Boundary terms in a cluster bound for the extended Hubbard model of poly(1,3-cyclobutadienylene p-phenylene)

An infinite chain of C10H6 units is modelled by one π orbital on each of the sites A, B, C, D, E, F, G, L, M, O (carbon). Each cell's bonds, with the far end's cell offset in brackets, are of four types:
  α: A–B, A–D, B–C, C–D, with t = 2.4
  β: E–F, E–O, G–L, L–M, with t = 2.4
  γ: F–G, M–O, with t = 2.4
  δ: C–E, L–A(1), with t = 2.2
Coordination numbers are 3 for A, C, E and L, and 2 for B, D, F, G, M and O.

  H = Σ_bonds [−t T_ij + V q_i q_j] + Σ_sites (U/2) q_i²,

with T_ij = Σ_σ (c†_iσ c_jσ + h.c.) and q_i = n_i − 1. Here V = 2 and U = 8. Energies are in eV. There is n = 1 electron per site, and e is the ground-state energy per site.

Take the cluster B0 C0 E0 F0 G0 O0, with sites numbered 1 to 6 in that order. Sites are named by position, so B1 is site B of cell 1. Which equalities between the means of equivalent operators raise its lower bound on e most, starting from equal weights?

Bounds are rounded outwards (lower ones down, upper ones up). Gaps and percentages come from the printed numbers.

Averaging a ground state over the lattice's symmetries keeps its energy and gives equivalent terms equal means. The equivalent sites are A ~ C, B ~ D, E ~ L and F ~ G ~ M ~ O. So if a cluster operator h has the same total coefficient, for each type of term, as one cell of H, then 10e = ⟨h⟩, which is at least the lowest level λ of h over all sectors of particle number and Sᶻ. Particle–hole symmetry makes a chemical potential unnecessary. A cluster's means refer to the lowest state of h, or to a mixture if there are several. The cluster has the bonds α 12, β 34 36, γ 45, δ 23. Equal weights give
  h = −9.6 T_12 − 4.8(T_34 + T_36 + T_45) − 4.4 T_23 + 8(q_1² + q_2² + q_3²) + (16/3)(q_4² + q_5² + q_6²) + 8 q_1 q_2 + 4(q_2 q_3 + q_3 q_4 + q_3 q_6 + q_4 q_5),
and e ≥ −3.1192. The largest sector has 400 states. Some of the means that should agree are (uncertified)
  q_4² 0.373, q_5² 0.335, q_6² 0.299;
  T_34 0.729, T_36 1.648;
  q_3 q_4 −0.087, q_3 q_6 −0.250.

Upper bounds come from trial states. Uncorrelated sites, filled at random so as to minimize just the on-site terms, have energy 0. A Hartree–Fock state (local spins up to 0.36, hardly any net spin) gives e ≤ −1.6912. Matrix-product states of bond dimension 16, 40 and 100 give e ≤ −1.8806, −1.9122 and −1.9162. A gap is the distance from a lower bound to −1.9162, relative to the energy 1.9162 gained over the uncorrelated sites.

If operators O₁ and O₂ are equivalent in the lattice, a multiple of O₁ − O₂ may be added to h, and the best one forces ⟨O₁⟩ = ⟨O₂⟩. We write Y_ij = Σ_σ (c†_iσ c_jσ + h.c.)(n_i,−σ − n_j,−σ)² and R_kij = c†_k↑ c†_k↓ (c_i↓ c_j↑ + c_j↓ c_i↑) + h.c. For the five types of operator whose means disagree most, among simple ones on up to three orbitals, imposing just the most violated relation gives
  Y_36 − Y_34, with mean 1.035: e ≥ −3.0207;
  T_36 − T_34, with mean 0.919: e ≥ −3.0295;
  q_4² T_36 − q_6² T_34, with mean 0.384: e ≥ −3.0328;
  q_2² T_36 − q_2² T_34, with mean 0.371: e ≥ −3.0519;
  q_1² T_36 − q_1² T_34, with mean 0.369: e ≥ −3.0522.
Each step below makes such trials and keeps the best, reoptimizing all coefficients. An arrow is a translation, and ~ another symmetry.
step | O₁ | O₂ | their sites | ⟨O₁⟩, ⟨O₂⟩ before | both after | lower bound | its rise as a share of the starting gap
1 | Y_36 | Y_34 | E0 O0 ~ E0 F0 | 1.517, 0.482 | 1.000 | −3.0207 | 8.2%
2 | q_4² T_12 | q_6² T_12 | F0 B0 C0 ~ O0 B0 C0 | 0.757, 0.367 | 0.643 | −2.9596 | 5.1%
3 | q_4² | q_5² | F0 ~ G0 | 0.339, 0.274 | 0.338 | −2.9494 | 0.8%
4 | T_14 | T_16 | B0 F0 ~ B0 O0 | −0.217, −0.355 | −0.271 | −2.9452 | 0.3%
5 | q_4² T_36 | q_6² T_34 | F0 E0 O0 ~ O0 E0 F0 | 0.445, 0.420 | 0.435 | −2.9435 | 0.1%
6 | R_426 | R_624 | F0 C0 O0 ~ O0 C0 F0 | −0.002, −0.013 | −0.006 | −2.9432 | 0.02%
7 | q_4² T_23 | q_6² T_23 | F0 C0 E0 ~ O0 C0 E0 | 0.142, 0.131 | 0.137 | −2.9430 | 0.02%

At step 3 the largest mismatch, 0.135 between T_14 and T_16, would have gained 0.0039, against 0.0102 for the one kept. Steps 1, 2, 4, 5, 6 and 7 bring in operators that h did not contain. Rounded to three decimals, the final certificate adds to h
  2.068(Y_36 − Y_34) + 1.2(q_4² T_12 − q_6² T_12) + 2.774(q_4² − q_5²) + 0.648(T_14 − T_16) + 1.228(q_4² T_36 − q_6² T_34) + 0.681(R_426 − R_624) + 0.375(q_4² T_23 − q_6² T_23).
With 0, 1, 2, … electrons the lowest levels are about 64.00, 34.30, 9.27, −10.26, −24.54, −28.13, −29.429, −28.13, −24.54, −10.26, 9.27, 34.30, 64.00. The proved minimum gives e ≥ −29.4294/10 ≥ −2.9430.

Optimizing the weights of H's terms imposes 4 relations and gives −2.9469. Whole families, with S_i the spin at i, P_ij = c†_i↑ c†_i↓ c_j↓ c_j↑ + h.c., X_ij = Σ_σ (c†_iσ c_jσ + h.c.)(n_i,−σ − ½) and S_ij = ½ c†_i σ c_j + h.c. (σ being the Pauli matrices), add to that:
family | more relations | lower bound | share of that gap closed
+ T_ij | 1 | −2.9426 | 0.4%
+ q_k² T_ij | 8 | −2.9429 | 0.4%
+ R_kij | 4 | −2.9432 | 0.4%
+ S_k·S_ij | 4 | −2.9433 | 0.3%
+ q_k² S_i·S_j | 12 | −2.9434 | 0.3%
+ q_k T_ij | 4 | −2.9435 | 0.3%
+ q_i q_j | 2 | −2.9435 | 0.3%
+ Y_ij | 2 | −2.9436 | 0.3%
+ P_ij | 3 | −2.9441 | 0.3%
+ S_i·S_j | 3 | −2.9452 | 0.2%
+ X_ij | 3 | −2.9462 | 0.1%
+ the families on up to two orbitals together | 17 | −2.9421 | 0.5%
+ the families on up to three orbitals together | 49 | −2.9421 | 0.5%
The first eight families' largest mismatches at the optimized weights are T_14 −0.215 against T_16 −0.355; q_2² T_14 −0.106 against q_2² T_16 −0.171; R_124 −0.089 against R_126 −0.149; S_1·S_26 0.148 against S_1·S_24 0.092; q_3² S_1·S_4 −0.004 against q_3² S_1·S_6 −0.010; q_1 T_26 0.136 against q_1 T_24 0.081; q_1 q_4 −0.015 against q_1 q_6 −0.031; Y_14 −0.113 against Y_16 −0.194.
The family q_i² q_j², with three relations, gains next to nothing alone and has no row. The last row took 0.5 s from a warm start, and the seven chosen relations reach 99.5% of its gain over their starting point.

The gap 1.0259 of the best bound splits among the terms of H by the difference of their uncertified means:
term | coefficient per site | mean in the bound | in the best trial state | part of the gap
q_i² on A and C | 0.8 | 0.40816 | 0.26281 | −0.1163
q_i² on B and D | 0.8 | 0.40202 | 0.20060 | −0.1611
q_i² on F, G, M and O | 1.6 | 0.33678 | 0.31960 | −0.0275
T_ij on α bonds | −0.96 | 1.91564 | 0.86913 | 1.0046
q_i q_j on α bonds | 0.8 | −0.38546 | −0.08585 | 0.2397
T_ij on β bonds | −0.96 | 1.29008 | 1.10505 | 0.1776
q_i q_j on β bonds | 0.8 | −0.17882 | −0.13536 | 0.0348
T_ij on γ bonds | −0.48 | 1.30158 | 1.25847 | 0.0207
T_ij on δ bonds | −0.44 | 0.40751 | 0.70193 | −0.1295
Three smaller terms, not listed, make up −0.0172. These approximate parts add up to 1.0258.

Result: −2.9421 ≤ e ≤ −1.9162 eV, a gap of 54%. The lower bound comes from adding the families on up to two orbitals together, by a separate certificate that is not shown. The best mean-field energy found, −1.6912, is too high by 0.2250 to 1.2509.